Gap of an XYZ ferromagnet at its factorizing field on the martini lattice

Spins ½ sit on the martini lattice, a honeycomb with every second site replaced by a triangle (each triangle site has 2 triangle bonds and 1 linking bond; each lone site has 3 linking bonds). H sums a term h over the bonds: P + (3/2)Q, where P projects on 3|↑↑⟩ − 5|↓↓⟩ and Q on the singlet. Bound the least nonzero level Δ in the limit of large tori.

All bounds are rounded outwards (lower ones down, upper ones up). The percentage width comes from the printed bounds.

In Pauli matrices, h = 5/8 − (81/136)XX′ − (21/136)YY′ − (1/8)ZZ′ − (2/17)(Z + Z′). The two uniform products of |↑⟩ ± (√15/5)|↓⟩ have zero energy, and overlap by 1/4 per site.

Upper bounds. Call one ground state's spin 0 and the orthogonal spin 1. Then h gives 01 the energy 81/68 and 11 the energy 2/17, with amplitude −21/68 for 01 ↔ 10 and −√15/17 for 01 ↔ 11. Waves of a few flips become orthogonal to both ground states on large tori. One flip spread evenly over all sites costs 3 × 15/17 = 45/17. The normalized uniform waves of one flip on triangle sites, one flip on lone sites, two on triangle bonds and two on linking bonds have the matrix [[201/68,−21√3/68,−2√15/17,−√15/17], [−21√3/68,243/68,0,−3√5/17], [−2√15/17,0,145/34,0], [−√15/17,−3√5/17,0,83/17]], whose lowest level gives Δ ≤ 2.50. Bloch waves of all configurations within 1, 2, 3 moves of one flip (10, 29, 97 per cell, 0.03 s) give 2.50, 2.45, 2.44, and 82.7% of the best one's weight is on single flips. Allowing up to 5 moves gains nothing in the first 3 digits.

Lower bounds come from H² ≥ γH. In H², products of disjoint bonds are ≥ 0, and adjacent ones obey {h,h′} ≥ −c(h + h′), with c set by the worse parity sector of three spins:
on ↓↑↑, ↑↓↑, ↑↑↓, ↓↓↓: h + h′ = [[69,−51,0,−30], [−51,102,−51,0], [0,−51,69,−30], [−30,0,−30,100]]/68, {h,h′} = [[1836,−3519,3501,−3030], [−3519,5202,−3519,3060], [3501,−3519,1836,−3030], [−3030,3060,−3030,5000]]/4624, c = 0.3549 ≤ 0.355
Also h ≤ h² ≤ (3/2)h. So each bond is left with γ = 1 − 4 × 0.355 ≈ −0.42, which proves nothing.

Knabe's argument squares the star of bonds at each site, which counts each adjacent pair once and each h² twice. The star of 3 at triangle sites has gap ≥ 0.923 (a root of 578x³ − 4046x² + 8253x − 4626) and the star of 3 at lone sites has gap ≥ 0.923 (a root of 578x³ − 4046x² + 8253x − 4626). Then each bond is left with γ = 0.923 + 0.923 − 3/2, and Δ ≥ 0.346.
The triangles of bonds have gap 26/17. Square each instead, correct the count of h², and pay c for the adjacent pairs left over. Then the weakest bonds, the linking ones, are left with γ = 1 − 4 × 0.355 ≈ −0.42, which proves nothing.

A semidefinite program instead splits H² − γH, sharing out its nearby products and each P and Q among clusters so that every cluster's operator is ≥ 0:
clusters added | shapes so far | unknown weights | Δ ≥ | seconds
three connected sites | 3 | 8 | 0.390 | 0.03
a site with its neighbours and all their mutual bonds | 5 | 21 | 0.836 | 0.06
all connected sets of 4 | 7 | 36 | 0.836 | 0.09
all connected sets of 5 | 12 | 95 | 0.904 | 0.2
Without the products of disjoint bonds, the last row would give 0.818.

So 0.904 ≤ Δ ≤ 2.44, a width of 63% of the upper bound.